Boundary terms in a cluster bound for the Hubbard model on the zigzag ladder at n = 8/5

Spin-½ electrons move on an infinite one-dimensional lattice. The bonds are of two types:
  α (first neighbours): j–(j+1), with t = 1
  β (second neighbours): j–(j+2), with t = −1
Each site has four bonds.

  H = −Σ_bonds t T_ij + Σ_sites U d_i,

with T_ij = Σ_σ (c†_iσ c_jσ + h.c.), n_i = n_i↑ + n_i↓ and d_i = n_i↑ n_i↓. Here U = 8. There are n = 8/5 electrons per site, and e is the ground-state energy per site.

Take 6 consecutive sites, numbered 1 to 6. Which equalities between the means of equivalent operators raise its lower bound on e most, starting from equal weights?

Bounds are rounded outwards (lower ones down, upper ones up). Gaps and percentages come from the printed numbers.

Averaging a ground state over the lattice's symmetries keeps its energy and gives equivalent terms equal means. So if a cluster operator h has the same total coefficient, for each type of term, as one cell of H − μ Σ n_i, then e − 1.6μ = ⟨h⟩, which is at least the lowest level λ of h over all sectors of particle number and Sᶻ. Each bound has its own best μ, and a cluster's means refer to a mixture of the lowest states of h with the right density. The cluster has the bonds α 12 23 34 45 56, β 13 24 35 46. Equal weights give
  h = −0.2(T_12 + T_23 + T_34 + T_45 + T_56) + 0.25(T_13 + T_24 + T_35 + T_46) + (4/3)(d_1 + d_2 + d_3 + d_4 + d_5 + d_6) − μ[(1/6)(n_1 + n_2 + n_3 + n_4 + n_5 + n_6)],
and e ≥ 3.4764 at μ ≈ 8.89. The largest sector has 400 states. Some of the means that should agree are (uncertified)
  d_1 0.676, d_2 0.623, d_3 0.540;
  T_12 0.649, T_23 0.799, T_34 0.829;
  T_13 −0.673, T_24 −0.693;
  n_1 1.671, n_2 1.611, n_3 1.517.

Upper bounds come from trial states. Uncorrelated sites, filled at random so as to minimize just the on-site terms, have energy 4.8. A Hartree–Fock state with no appreciable local spins and about equal densities on all sites gives e ≤ 3.7662. Matrix-product states of bond dimension 16, 40 and 100 give e ≤ 3.6309, 3.6236 and 3.6223. A gap is the distance from a lower bound to 3.6223, relative to the energy 4.8 − 3.6223 = 1.1777 gained over the uncorrelated sites.

If operators F and G are equivalent in the lattice, a multiple of F − G may be added to h, and the best one forces ⟨F⟩ = ⟨G⟩. Below, operators are averaged over the permutations generated by (1 6)(2 5)(3 4). We write S_i for the spin at i, Y_ij = Σ_σ (c†_iσ c_jσ + h.c.)(n_i,−σ − n_j,−σ)² and R_kij = c†_k↑ c†_k↓ (c_i↓ c_j↑ + c_j↓ c_i↑) + h.c. For the five types of operator whose means disagree most, among simple ones on up to three orbitals, imposing just the most violated relation gives
  n_1 n_2 − n_3 n_4, with mean 0.400: e ≥ 3.4911;
  n_1 T_34 − n_3 T_56, with mean 0.394: e ≥ 3.4889;
  n_1 n_2 n_3 − n_2 n_3 n_4, with mean 0.380: e ≥ 3.4894;
  n_2 T_34 − n_3 T_12, with mean 0.346: e ≥ 3.4859;
  n_1 T_45 − n_2 T_56, with mean 0.283: e ≥ 3.4895.
Each step below makes such trials and keeps the best, reoptimizing all coefficients.
step | F | G | ⟨F⟩, ⟨G⟩ before | both after | lower bound | its rise as a share of the starting gap
1 | n_1 n_2 | n_3 n_4 | 2.635, 2.235 | 2.494 | 3.4911 | 10%
2 | n_1 T_23 | n_2 T_34 | 1.367, 1.233 | 1.291 | 3.4947 | 2.5%
3 | Y_34 | Y_12 | 0.220, 0.146 | 0.178 | 3.5014 | 4.6%
4 | Y_23 | Y_34 | 0.200, 0.178 | 0.187 | 3.5029 | 1.0%
5 | n_2 T_36 | n_1 T_25 | 0.937, 0.882 | 0.925 | 3.5034 | 0.3%
6 | n_2 T_45 | n_1 T_34 | 1.240, 1.223 | 1.236 | 3.5036 | 0.1%
7 | R_135 | R_246 | 0.049, 0.038 | 0.044 | 3.5041 | 0.3%
8 | n_2 T_13 | n_3 T_24 | −1.157, −1.183 | −1.172 | 3.5044 | 0.2%
9 | n_1 S_2·S_5 | n_2 S_3·S_6 | −0.073, −0.084 | −0.081 | 3.5047 | 0.2%

Steps 1, 2, 3, 4, 5, 6, 7, 8 and 9 bring in operators that h did not contain. Rounded to three decimals, the final certificate, at μ = 9.102, adds to h
  0.054(n_1 n_2 − n_3 n_4) + 0.071(n_1 T_23 − n_2 T_34) + 0.333(Y_34 − Y_12) + 0.255(Y_23 − Y_34) + 0.04(n_2 T_36 − n_1 T_25) + 0.057(n_2 T_45 − n_1 T_34) + 0.153(R_135 − R_246) + 0.028(n_2 T_13 − n_3 T_24) + 0.053(n_1 S_2·S_5 − n_2 S_3·S_6).
With 0, 1, 2, … electrons the lowest levels are about 0.00, −1.95, −3.88, −5.66, −7.35, −8.77, −10.08, −10.58, −11.026, −11.059, −11.058, −10.72, −10.20. The proved minimum gives e ≥ −11.0587 + 9.102 × 1.6 = 3.5045. A separate certificate, not shown, has less rounded coefficients, and its own minimum over all particle numbers gives 3.5047.

Optimizing the weights of H's terms imposes 7 relations and gives 3.5029. Whole families, with P_ij = c†_i↑ c†_i↓ c_j↓ c_j↑ + h.c., X_ij = Σ_σ (c†_iσ c_jσ + h.c.) n_i,−σ and S_ij = ½ c†_i σ c_j + h.c. (σ being the Pauli matrices), add to that:
family | more relations | lower bound | share of that gap closed
+ R_kij | 14 | 3.5057 | 2.3%
+ S_k·S_ij | 14 | 3.5055 | 2.2%
+ X_ij | 10 | 3.5054 | 2.1%
+ n_k S_i·S_j | 14 | 3.5050 | 1.8%
+ d_k S_i·S_j | 14 | 3.5050 | 1.8%
+ n_i d_j | 10 | 3.5047 | 1.5%
+ d_k T_ij | 14 | 3.5045 | 1.3%
+ n_k T_ij | 14 | 3.5045 | 1.3%
+ S_i·S_j | 4 | 3.5041 | 1.0%
+ Y_ij | 4 | 3.5040 | 0.9%
+ n_i n_j | 4 | 3.5040 | 0.9%
+ d_i d_j | 4 | 3.5040 | 0.9%
+ T_ij | 1 | 3.5040 | 0.9%
+ n_k n_i n_j | 4 | 3.5039 | 0.8%
+ P_ij | 4 | 3.5030 | 0.1%
+ the families on up to two orbitals together | 41 | 3.5070 | 3.4%
+ the families on up to three orbitals together | 129 | 3.5079 | 4.2%
The first eight families' largest mismatches at the optimized weights are R_312 −0.077 against R_123 −0.089; S_2·S_34 0.124 against S_1·S_23 0.110; X_25 0.491 against X_14 0.452; n_3 S_1·S_2 −0.121 against n_1 S_2·S_3 −0.142; d_3 S_1·S_2 −0.059 against d_1 S_2·S_3 −0.069; n_3 d_2 0.928 against n_1 d_2 0.918; d_1 T_25 0.399 against d_2 T_36 0.381; n_1 T_25 0.964 against n_2 T_36 0.910.
The last row took 11 s from a warm start, and the nine chosen relations reach 90% of its gain over their starting point.

The gap 0.1144 of the best bound splits among the terms of H by the difference of their uncertified means:
term | coefficient per site | mean in the bound | in the best trial state | part of the gap
d_i | 8 | 0.6124 | 0.6113 | −0.009
T_ij on α bonds | −1 | 0.7307 | 0.6983 | 0.032
T_ij on β bonds | 1 | −0.6607 | −0.5696 | 0.091

Result: 3.5079 ≤ e ≤ 3.6223, a gap of 9.7%. The lower bound comes from adding the families on up to three orbitals together, by a separate certificate that is not shown. The best mean-field energy found, 3.7662, is too high by 0.1439 to 0.2583.